Contact forces on a line: energy bounds for AABB and AAABB with masses 1 : 1

Particles on a continuous line, at zero total momentum, have H = Σpᵢ²/2mᵢ − Σgᵢⱼ δ(xᵢ − xⱼ), with ħ = 1, masses m_A = 1 and m_B = 1, and couplings g_AA = 1, g_AB = 3 and g_BB = −1. Like particles are bosons. Bound the bottom E of the spectrum of AABB and AAABB, and test its stability.

Bounds given as decimals are rounded outwards (lower ones down, upper ones up), and decimal values of ε down. Percentages come from the printed numbers.

Pairs. If the kinetic energy is shared out as Σaᵢⱼpᵢⱼ², with pᵢⱼ conjugate to xᵢ − xⱼ, each attractive pair contributes at least −g²/4a. With μ the reduced mass, the naive a = 1/[2μ(N − 1)], for N particles, drops the pairs' overall motion, and Hall and Post's a = (mᵢ + mⱼ)/(2μΣm) does not. Their optimized version also mixes spectators' momenta into each pᵢⱼ (particles are numbered alphabetically). Percentages are gaps to the best upper bound, relative to its size.
For AABB, the attractive pairs AA and AB get a = (1/3, 1/3) and E ≥ −3/4 + 4 × (−27/4) = −111/4 (147%), or a = (1/2, 1/2) and E ≥ −1/2 + 4 × (−9/2) = −37/2 (64%). With p₁₂ = (p₁ − p₂)/2 and p₁₃ = (p₁ − p₃)/2 − (7/230)p₂ + (5/46)p₄, the shares can be a = (0.24068, 0.67467), rounded down, and E ≥ −14.38 (28%).
For AAABB, the attractive pairs AA and AB get a = (1/4, 1/4) and E ≥ 3 × (−1) + 6 × (−9) = −57 (165%), or a = (2/5, 2/5) and E ≥ 3 × (−5/8) + 6 × (−45/8) = −285/8 (66%). With p₁₂ = (p₁ − p₂)/2 and p₁₄ = (p₁ − p₄)/2 − (4/65)(p₂ + p₃) + (3/65)p₅, the shares can be a = (0.1968, 0.5586), rounded down, and E ≥ −27.98 (30%).

Orderings. Cut space into the orderings of the particles, and split each contact's g into shares y and y′ for the two orderings that meet there. In one ordering, give the particles numbers u that step up by y from left to right. Completing the squares |∂ᵢΨ + 2mᵢuᵢΨ|², with Σmu shifted to 0, absorbs those shares and leaves the energy ε = −2[Σmu² − (Σmu)²/Σm], so E ≥ min ε. One choice is y = g/2. Another is Barta's, 2mᵢuᵢ = −∂ᵢ ln ψ for ψ = exp(−Σκᵢⱼ|xᵢ − xⱼ|) with κ = μg, and then ε is ψ's local energy. Mirror images are counted together.
For AABB, κ = 1/2 (AA), 3/2 (AB) and −1/2 (BB).
ordering | ε for y = g/2 | 2mu from ψ | its ε
AABB | −5 | −7/2, −5/2, 7/2, 5/2 | −37/2
ABAB | −45/2 | −7/2, 1/2, 1/2, 5/2 | −19/2
ABBA | −13/2 | −7/2, 1/2, −1/2, 7/2 | −25/2
BAAB | −25/2 | −5/2, −1/2, 1/2, 5/2 | −13/2
Halving is limited by ABAB, where u = (0, 3/2, 3, 9/2) and E ≥ −2[63/2 − 9²/4] = −45/2 (100%). Barta's choice is limited by AABB, and gives E ≥ −37/2 (64%).
For AAABB, κ = 1/2 (AA), 3/2 (AB) and −1/2 (BB).
ordering | ε for y = g/2 | 2mu from ψ | its ε
AAABB | −43/5 | −4, −3, −2, 5, 4 | −35
AABAB | −173/5 | −4, −3, 2, 1, 4 | −23
AABBA | −57/5 | −4, −3, 2, 1, 4 | −23
ABAAB | −147/5 | −4, −1, 0, 1, 4 | −17
ABABA | −45 | −4, −1, 0, 1, 4 | −17
BAAAB | −17 | −4, −1, 0, 1, 4 | −17
Halving is limited by ABABA, where u = (0, 3/2, 3, 9/2, 6) and E ≥ −2[135/2 − 15²/5] = −45 (110%). Barta's choice is limited by AAABB, and gives E ≥ −35 (63%).

Best shares. Maximizing min ε, with y + y′ ≥ g at each contact, is a convex problem, whose solution is rounded here. The last column compares its multipliers with the orderings' probabilities in the best one-term trial state, each rounded so that they add up to 1. For AABB:
ordering | y | ε | probability
AABB | 0.5, 2.34, −0.5 | −11.46 | 0.299 / 0.235
ABAB | 1.57, 0.66, 1.07 | −11.46 | 0.353 / 0.379
ABBA | 1.93, −0.5, 1.93 | −11.54 | 0.161 / 0.156
BAAB | 1.43, 0.5, 1.43 | −11.54 | 0.187 / 0.230
So E ≥ −11.54, and with six decimals in y, E ≥ −11.49 (2.1%, 0.06 s).
For AAABB:
ordering | y | ε | probability
AAABB | 0.5, 0.5, 2.67, −0.5 | −21.72 | 0.165 / 0.127
AABAB | 0.5, 1.9, 0.33, 1.25 | −21.67 | 0.202 / 0.193
AABBA | 0.5, 2.25, −0.5, 1.75 | −21.65 | 0.198 / 0.193
ABAAB | 1.22, 1.1, 0.5, 1.54 | −21.70 | 0.220 / 0.243
ABABA | 1.46, 0.75, 0.75, 1.46 | −21.79 | 0.111 / 0.122
BAAAB | 1.78, 0.5, 0.5, 1.78 | −21.80 | 0.104 / 0.122
So E ≥ −21.80, and with six decimals in y, E ≥ −21.71 (1.1%, 0.03 s).

Upper bounds. The state exp(−Σ c × gap between neighbours) is continuous if each rate c depends only on the two groups that the gap separates, and an ordering then has weight Π1/c, as does its mirror image.
For AABB, ψ has c = 7/2 (A|ABB), 5/2 (B|AAB), 6 (AA|BB) and 3 (AB|AB), and the weighted mean of its ε gives E ≤ −10.85. Rates (3.4, 2.8, 5.5, 3.4) give −11.15, and a sum of six such terms gives −11.25 (4.0 s).
For AAABB, ψ has c = 4 (A|AABB), 4 (B|AAAB), 7 (AA|ABB), 5 (AB|AAB) and 9 (BB|AAA), and the weighted mean of its ε gives E ≤ −21.10. Rates (4.1, 4.1, 6.8, 5.4, 8.2) give −21.36, and a sum of six such terms gives −21.47 (4.9 s).

Result. The same method bounds the fragments, whose energies are the break-up thresholds. For AABB, −11.49 ≤ E ≤ −11.25. The thresholds obey E(AAB) ≥ −5.82, E(AB) + E(AB) ≥ −4.50, E(ABB) ≥ −4.22 and E(BB) + E(AA) ≥ −0.25, so AABB is stable by at least 5.4. For AAABB, −21.71 ≤ E ≤ −21.47. The thresholds obey E(AABB) ≥ −11.49, E(AAAB) ≥ −10.92, E(AAB) + E(AB) ≥ −8.07 and E(ABB) + E(AA) ≥ −4.47, and the rest are no lower than the last, so AAABB is stable by at least 9.9.